A moment hierarchy for spins 3/2 on a rhombicuboctahedron

All 24 sites have spin s = 3/2. H = Σ J Sᵢ·Sⱼ over 48 bonds:
J = 1 on the path 1–2–…–24, 1–3, 1–5, 1–17, 2–10, 2–16, 3–9, 4–6, 4–8, 5–23, 6–22, 7–12, 7–21, 8–12, 9–11, 10–15, 11–14, 13–20, 13–21, 14–19, 15–19, 16–18, 17–23, 18–24, 20–24, 22–24
It has 2.8×10¹⁴ states and 48 site symmetries. Enclose its ground-state energy E₀.

Bounds are rounded outwards (lower ones down, upper ones up). Gaps and percentages come from the printed bounds.

Luttinger–Tisza. The matrix J has det(x − J) = x⁴(x + 3)²(x + 1)⁶(x − 1)²(x − 3)³(x − 4)(x² + x − 4)³. Its lowest eigenvalue is −3 (2-fold), so J + μ ⪰ 0 for μ = 3. Then H + ½Σ μSᵢ² is a sum of squares, and E₀ ≥ −½Σ μ s(s+1) = −½(24×3×3.75) ≥ −135.000. With s² instead, unentangled states have ⟨H⟩ ≥ −81.000.

Or split H into solvable pieces and their symmetry images, and add up the minima. S(A) sums the spins on the sites A:
  S(1,23)·S(5,17) ≥ −3×(3 + 1) = −12 [6 images]
  0.5 S(1,2,3)² ≥ 0.5×(1/2)×(3/2) = 0.375 [8 images]
Subtract the squares' s(s+1) terms, 12×3.75 = 45. So E₀ ≥ −6×12 + 8×0.375 − 45 = −114. Luttinger–Tisza's optimum would make S(1,23)·S(5,17) ≈ −15.0, below its minimum.

Matrix-product states of spin 0 keeping 10, 30, 100 and 300 multiplets (110 s) certify E₀ ≤ −86.684, −91.727, −94.203 and −94.981. From below, minimize ⟨H⟩ over moments that obey ⟨O†O⟩ ≥ 0 for O in a growing span of operators, and two commutator conditions that any ground state meets. Quadratics are Sᵢ·Sⱼ, Sᵢ×Sⱼ and the symmetric traceless tensors SᵢᵃSⱼᵇ (also with i = j). Gaps are relative to the best trial energy, −94.981:
  the identity and the 24 spins, which is Luttinger–Tisza with the best μ (11 moments, <0.1 s): E₀ ≥ −135.000, gap 42%
  + quadratics on the 48 bonds (138 moments, 0.1 s): E₀ ≥ −98.515, gap 3.7%
  + quadratics on 132 pairs within distance 2 (542 moments, 0.7 s): E₀ ≥ −98.037, gap 3.2%
  + quadratics on all 276 pairs (899 moments, 5 s): E₀ ≥ −97.564, gap 2.7%
  + ⟨[H, Sᵢ·Sⱼ×Sₖ]⟩ = 0 (899 moments, 7 s): E₀ ≥ −97.560, gap 2.7%
  + ⟨[O†, [H, O]]⟩ ≥ 0 (899 moments, 16 s): E₀ ≥ −97.282, gap 2.4%
  + Sᵢ(Sⱼ·Sₖ) and Sᵢ·Sⱼ×Sₖ on connected sites (3723 moments, 76 s): E₀ ≥ −95.917, gap 0.99%
So −3.9966 ≤ E₀/24 ≤ −3.9575. Entanglement gains at least −81 + 94.981 = 13.981, and the enclosure's width, 0.936, is 6.7% of that.

The quadratics gain 37.436 in reaching −97.564. That bound falls to −100.864 (9% of the gain lost) without Sᵢ·Sⱼ, falls to −118.653 (56% of the gain lost) without Sᵢ×Sⱼ and barely changes without the tensors.

Uncertified mean ⟨Sᵢ·Sⱼ⟩ in the last relaxation (trial state in brackets), for 240 of the 276 pairs:
  distance 1: −1.31 (−1.30) on 24 pairs like 1–2, −2.68 (−2.66) on 24 pairs like 1–5
  distance 2: 1.10 (1.08) on 24 pairs like 1–4, 0.98 (0.97) on 48 pairs like 1–6, 2.14 (2.14) on 12 pairs like 1–23
  distance 3: −0.89 (−0.91) on 24 pairs like 1–7, −0.98 (−0.98) on 48 pairs like 1–8
  distance 4: 1.73 (1.76) on 24 pairs like 1–12
  distance 5: −1.73 (−1.76) on 12 pairs like 1–13
The pieces' gap of 20% arises as the trial state's unrounded correlations give S(1,23)·S(5,17) ≈ −10.6 against −12 and 0.5 S(1,2,3)² ≈ 1.7 against 0.375.

With ⟨H⟩ at most the trial energy, quadratics and commutators certify that in any ground state ⟨Sᵢ·Sⱼ⟩, averaged over the 24 pairs like 1–2, is in [−1.46, −1.16], out of [−3.75, 2.25]. Likewise S(S+1) ≤ 15.4, so the total spin is at most 3.